Temple's bound by hand for the lowest Pᵉ level of charges −2, −1, +5 with masses 2, 1, 8

Particles 1, 2 and 3 have charges −2, −1, +5 and masses 2, 1, 8, and move in continuous space. With ħ = 1,
H = p₁²/4 + p₂²/2 + p₃²/16 − 10/r₁ − 5/r₂ + 2/r₁₂,
where r₁ and r₂ are measured from particle 3 and p₃ = −p₁ − p₂.
The Pᵉ sector has L = 1 and even parity. It has no s orbitals, so its continuum starts at E∞ = −20, the 2p energy of the pair (1, 3), whose reduced mass is 1.6. Enclose its lowest level E₁ with a single exponential, relative to the binding energy B = E∞ − E₁.

Bounds are rounded outwards (lower ones down, upper ones up). Gaps and the final percentages come from the printed numbers.

Removing the recoil. Particle 3's kinetic energy and a share of particle 1's attraction form a hydrogenic problem, with no s wave in this sector, so p₃²/16 − 2/r₁ ≥ −8 × 2²/8. That leaves an atom with a fixed centre:
H ≥ H′ = p₁²/4 + p₂²/2 − 8/r₁ − 5/r₂ + 2/r₁₂ − 4

The next level. Removing the positive term 2/r₁₂ lowers the first levels to −23.125 (2p2p), −21.38888… (2p3p), −20.78125 (2p4p) and −20.5 (2p5p). On 2p2p, 2p3p and 2p4p, r₁₂ has the matrix D ≈ [1.0556, −0.34099, −0.14088; −0.34099, 2.5252, −0.74484; −0.14088, −0.74484, 4.6143], and by Cauchy–Schwarz 1/r₁₂ is at least the operator that is D⁻¹ on them and 0 elsewhere (Bazley's projection). Adding 2D⁻¹ to their energies gives [−21.11755, 0.30361, 0.11030; 0.30361, −20.51135, 0.15092; 0.11030, 0.15092, −20.32009], with eigenvalues −21.2456, −20.5362 and −20.1671. 2p5p and the higher states stay put, so, rounding down, E₂ ≥ −20.537. With no level in between, (H − E₁)(H + 20.537) ≥ 0, which is Temple's E₁ ≥ ⟨H⟩ − σ²/(−20.537 − ⟨H⟩) for a state with ⟨H⟩ < −20.537 and variance σ².

An uncorrelated function. Take φ = A exp(−8r₁ − 0.8r₂), with wⱼ = xⱼ + iyⱼ, A = w₁z₂ − z₁w₂ and θᵢ the angle at particle i:
Hφ/φ = −20.36 − 3.2/r₂ + 2/r₁₂ − 0.8 cos θ₃.
Here ⟨1/r₂⟩ = 0.4, ⟨1/r₁₂⟩ ≈ 0.396173 and ⟨cos θ₃⟩ = 0, so ⟨H⟩ ≈ −20.36000 − 1.28000 + 0.79235 = −20.84765, which rounds up to −20.8476. Also ⟨1/r₁₂²⟩ ≈ 0.207623, ⟨1/r₂²⟩ = 16/75, ⟨1/(r₂r₁₂)⟩ ≈ 0.208474, ⟨cos² θ₃⟩ = 0.2 and ⟨cos θ₃/r₁₂⟩ = 6040/483153. The covariances of 1/r₂, 1/r₁₂ and cos θ₃ are
[0.053333, 0.050005, 0; 0.050005, 0.050670, 0.012501; 0, 0.012501, 0.20000].
Weighted by the coefficients in Hφ/φ, the diagonal gives 0.5461 + 0.2027 + 0.1280 and the cross terms −0.6801, so σ² ≈ 0.1967. Subtracting 0.1967/0.3106 gives −21.481 ≤ E₁ ≤ −20.8476.

A correlated function. Take φ = A exp(−8r₁ − 0.7r₂ − 0.15r₁₂):
Hφ/φ = −20.2925 − 3.425/r₂ + 2.45/r₁₂ − 0.6 cos θ₁ − 0.105 cos θ₂ − 0.7 cos θ₃.
Here ⟨1/r₂⟩ ≈ 0.4242, ⟨1/r₁₂⟩ ≈ 0.4212, ⟨cos θ₁⟩ ≈ 0.08656, ⟨cos θ₂⟩ ≈ 0.9893 and ⟨cos θ₃⟩ ≈ 0.01855, so ⟨H⟩ ≈ −20.2925 − 1.4529 + 1.0319 − 0.0519 − 0.1039 − 0.0130 = −20.8823, which rounds up to −20.882. The covariances of 1/r₂, 1/r₁₂, cos θ₁, cos θ₂ and cos θ₃ are
[0.0596, 0.0561, 0.0140, −0.00376, −7.05e-5; 0.0561, 0.0574, −3.19e-4, −0.00365, 0.0140; 0.0140, −3.19e-4, 0.199, −9.12e-4, −0.196; −0.00376, −0.00365, −9.12e-4, 6.29e-4, −9.40e-4; −7.05e-5, 0.0140, −0.196, −9.40e-4, 0.200].
Weighted by the coefficients in Hφ/φ, the diagonal gives 0.699 + 0.345 + 0.072 + 0.000007 + 0.098 and the cross terms −1.097, so σ² ≈ 0.117. Subtracting 0.117/0.345 gives −21.222 ≤ E₁ ≤ −20.882.

For scale, a separate calculation with 91 Hylleraas terms gives −21.05148 ≤ E₁ ≤ −21.05103, whose upper end gives B ≈ 1.05. These are several choices of exp(−αr₁ − βr₂ + γr₁₂), some tuned on a coarse grid:
choice | α, β, γ | E₁ ≤ | σ² | E₁ ≥ | gap/B
hydrogenic | 8, 20/9, 0 | −20.6924 | 1.578 | −30.85 | 9.7
tuned for ⟨H⟩ at γ = 0 | 8, 1.4, 0 | −21.035 | 0.2995 | −21.637 | 0.57
tuned for Temple at γ = 0 | 8, 0.8, 0 | −20.8476 | 0.1967 | −21.481 | 0.60
tuned for ⟨H⟩ | 8, 1.2, −0.2 | −21.045 | 0.134 | −21.309 | 0.25
tuned for Temple | 8, 0.7, −0.15 | −20.882 | 0.117 | −21.222 | 0.32
exact cusps | 8, 20/9, 2/3 | −20.784 | 4.42 | −38.7 | 17

One more term, ψ = (1 + t f) A exp(−8r₁ − 0.7r₂ − 0.15r₁₂), with t chosen for the lower bound:
f | t | E₁ ≤ | σ² | E₁ ≥ | gap/B
r₁₂ | 0.029 | −20.866 | 0.1144 | −21.214 | 0.33
(r₁₂ − r₂) | 0.02 | −20.882 | 0.115 | −21.216 | 0.32
The table leaves out f = r₁₂², r₁r₂ cos θ₃, (r₁ − r₂)², r₁r₂, r₁, r₂ and r₂², each of which removes under 3% of the lower bound's error. For f = r₁₂, in Lehmann's form, E₁ ≥ −20.537 + ‖(H + 20.537)ψ‖²/⟨ψ|H + 20.537|ψ⟩ ≈ −20.537 − (0.2364 + 0.7988t + 4.290t²)/(0.3451 + 1.475t + 1.173t²), which at t = 0.029 is at least −21.214.

Measured from −21.05103, that function's upper bound is 18% of B higher and its lower bound 16% lower, against 200% without repulsion. Bazley's small matrix itself gives E₁ ≥ −21.246, which is 19% lower.